Extended Bose–Hubbard model on the lattice of corner-sharing octahedra at fixed chemical potential: moment bootstrap

Each site of the infinite lattice of corner-sharing octahedra (the anion sites of a cubic perovskite) holds any number of bosons, n = b†b. A site has 8 neighbours.
H = −Σ_⟨ij⟩ (b_i†b_j + h.c.) + 2 Σ_⟨ij⟩ n_i n_j + 10 Σ n_i(n_i − 1) − 32 Σ n_i.
Bound e, the lowest energy per site over all particle numbers.

Bounds and proved ranges are rounded outwards (lower ends down, upper ends up). Gaps come from the rounded bounds.

For a first lower bound, dropping (b_i − b_j)†(b_i − b_j) ≥ 0 and n_i n_j ≥ 0 from every bond leaves 10n(n − 1) − 40n on each site. For n = 0, 1, 2, … this convex function starts 0, −40, −60, −60, −40, so e ≥ −60.

Trial states give the upper bounds −27.76 from a mean-field product with ⟨n⟩ = 1.29 and |⟨b⟩| = 0.98; −27.89 from a product of clusters of 4 sites.

The bootstrap works with the moments of a large periodic lattice's ground state, which stays a ground state when averaged over the space group, complex conjugation and the global phase. Let 1 be a neighbour of site 0, and average over the choices. Then
e = −32⟨n⟩ + 10⟨b†²b²⟩ − 8⟨b₀†b₁⟩ + 8⟨n₀n₁⟩.
Minimizing this under constraints that the ground state obeys gives a lower bound. For any operators O, the matrix ⟨O†O′⟩ is positive (positivity), and ⟨[H, O]⟩ = 0 (stationarity). As no O can lower the energy, the matrix G(O, O′) = ½⟨O†[H, O′] + O′†[H, O]⟩ is positive too (stability). For example,
G(b, b) = 32⟨n⟩ − 20⟨b†²b²⟩ + 8⟨b₀†b₁⟩ − 16⟨n₀n₁⟩
G(b†, b†) = −32 + 24⟨n⟩ + 20⟨b†²b²⟩ − 8⟨b₀†b₁⟩ + 16⟨n₀n₁⟩
G(n, n) = 8⟨b₀†b₁⟩
G(b², b²) = 44⟨b†²b²⟩ − 40⟨b†³b³⟩ + 16⟨b₀†²b₀b₁⟩ − 32⟨b₀†²b₁†b₀²b₁⟩
G(b†b², b†b²) = 12⟨b†²b²⟩ − 28⟨b†³b³⟩ − 20⟨b†⁴b⁴⟩ + 16⟨b₀†²b₀b₁⟩ − 16⟨b₀†²b₁†b₀²b₁⟩ + 8⟨b₀†³b₀²b₁⟩ − 16⟨b₀†³b₁†b₀³b₁⟩
G(b†², b†²) = −88 + 128⟨n⟩ + 196⟨b†²b²⟩ + 40⟨b†³b³⟩ − 32⟨b₀†b₁⟩ + 128⟨n₀n₁⟩ − 16⟨b₀†²b₀b₁⟩ + 32⟨b₀†²b₁†b₀²b₁⟩
G(b, b†b²) = 12⟨b†²b²⟩ − 20⟨b†³b³⟩ + 8⟨b₀†²b₀b₁⟩ − 16⟨b₀†²b₁†b₀²b₁⟩

The first rung is positivity for the operators 1, b₀², b₀³, and b, b† and n on site 0 and its 8 neighbours. Later rungs add stationarity and stability, which grow with the moments in use, and these groups of operators with their adjoints (not counting any that the first rung has):
hops (16 operators): b_i†b_j, n_j on bonds at site 0
cubics (82 operators): b_i, n_i b_i, n_i b_j, b_i†b_j² on the hops' bonds
pairs (33 operators): b_i², b_i b_j there
quartics (49 operators): b_i†²b_i², b_i†²b_i b_j, n_i n_j there
integers: ⟨O†(n₀ − m)(n₀ − m − 1)O′⟩ is positive, for m = 0…3 and O of degree 2 or less
Each dual certificate is checked in interval arithmetic. Its residual is controlled by a priori bounds ⟨b†ᵏbᵏ⟩ ≤ 3.0, 6.0, 9.6, 12, … for k = 1, 2, …, which follow from G(bᵏ, bᵏ) ≥ 0.

Each row keeps the earlier constraints. Where there was a choice, the first column shows the gap that each candidate would leave, and the best was taken. Gaps to −27.89 are relative to the size of the best trial state's hopping energy, which is 7.76.
gap if added | added | moments | largest matrix | e ≥ | gap | seconds (other candidates excluded)
– | first rung | 13 | 10 | −34.73 | 88% | 0.03
– | stationarity and stability | 47 | 10 | −34.73 | 88% | 0.04
hops 21%, cubics 35%, pairs 88%, quartics 72%, integers 70% | hops | 185 | 26 | −29.55 | 21% | 0.2
cubics 15%, pairs 17%, quartics 13%, integers 21% | quartics | 457 | 75 | −28.87 | 13% | 0.8
cubics 12%, pairs 13%, integers 12% | cubics | 1506 | 75 | −28.79 | 12% | 10
pairs 12%, integers 11% | integers | 1506 | 75 | −28.78 | 11% | 9
– | pairs | 1509 | 75 | −28.77 | 11% | 13
The last rung has 41 stationarity equations. Its gap is 17% without stability, 16% without hops, 13% without quartics, 12% without cubics, 12% without integers and still 11% without pairs or without stationarity.

Some optimal moments of the first and last rungs follow. They are uncertified, and quantities at an optimum use their unrounded values. Extremizing a moment on the last rung, with the energy held below the best trial state's, proves a range for it. A dash marks a first-rung moment that isn't in e, or a range that wasn't calculated.
moment | first rung | last rung | proved range
⟨n⟩ | 1.39 | 1.31 | 1.17 to 1.40
⟨b†²b²⟩ | 0.54 | 0.81 | 0.50 to 1.05
⟨b₀†b₁⟩ | 1.39 | 1.03 | 0.72 to 1.13
⟨n₀n₁⟩ | 1.929 | 1.649 | –
⟨b†³b³⟩ | – | 0.180 | –
At the last optimum, G(b, b†b²)² ≤ G(b, b) G(b†b², b†b²) reads 1.25² ≤ 7.45 × 3.93. The density is strictly between 1 and 2, which excludes a Mott insulator of integer filling. In all, −28.77 ≤ e ≤ −27.89. Fitted to the last rung's moments, the operator A ≈ b₀ + 0.91n₀b₀ − 0.21 Σ_j b_j + 0.049n₀ Σ_j b_j − 0.086 Σ_j n_j b_j has ⟨A†A⟩ = 0.024 before rounding, against 1.3 for its first term alone, so its square is a nearly tight constraint.

With stationarity, stability, hops, quartics and cubics added, at other chemical potentials:
coefficient of Σ n | e ≥ | trial state's e | ⟨n⟩
−22 | −17.16 | −16.36 | 0.88 to 1.14
−27 | −22.62 | −21.78 | 1.02 to 1.27
−37 | −35.67 | −34.71 | 1.31 to 1.56
−42 | −43.26 | −42.24 | 1.45 to 1.69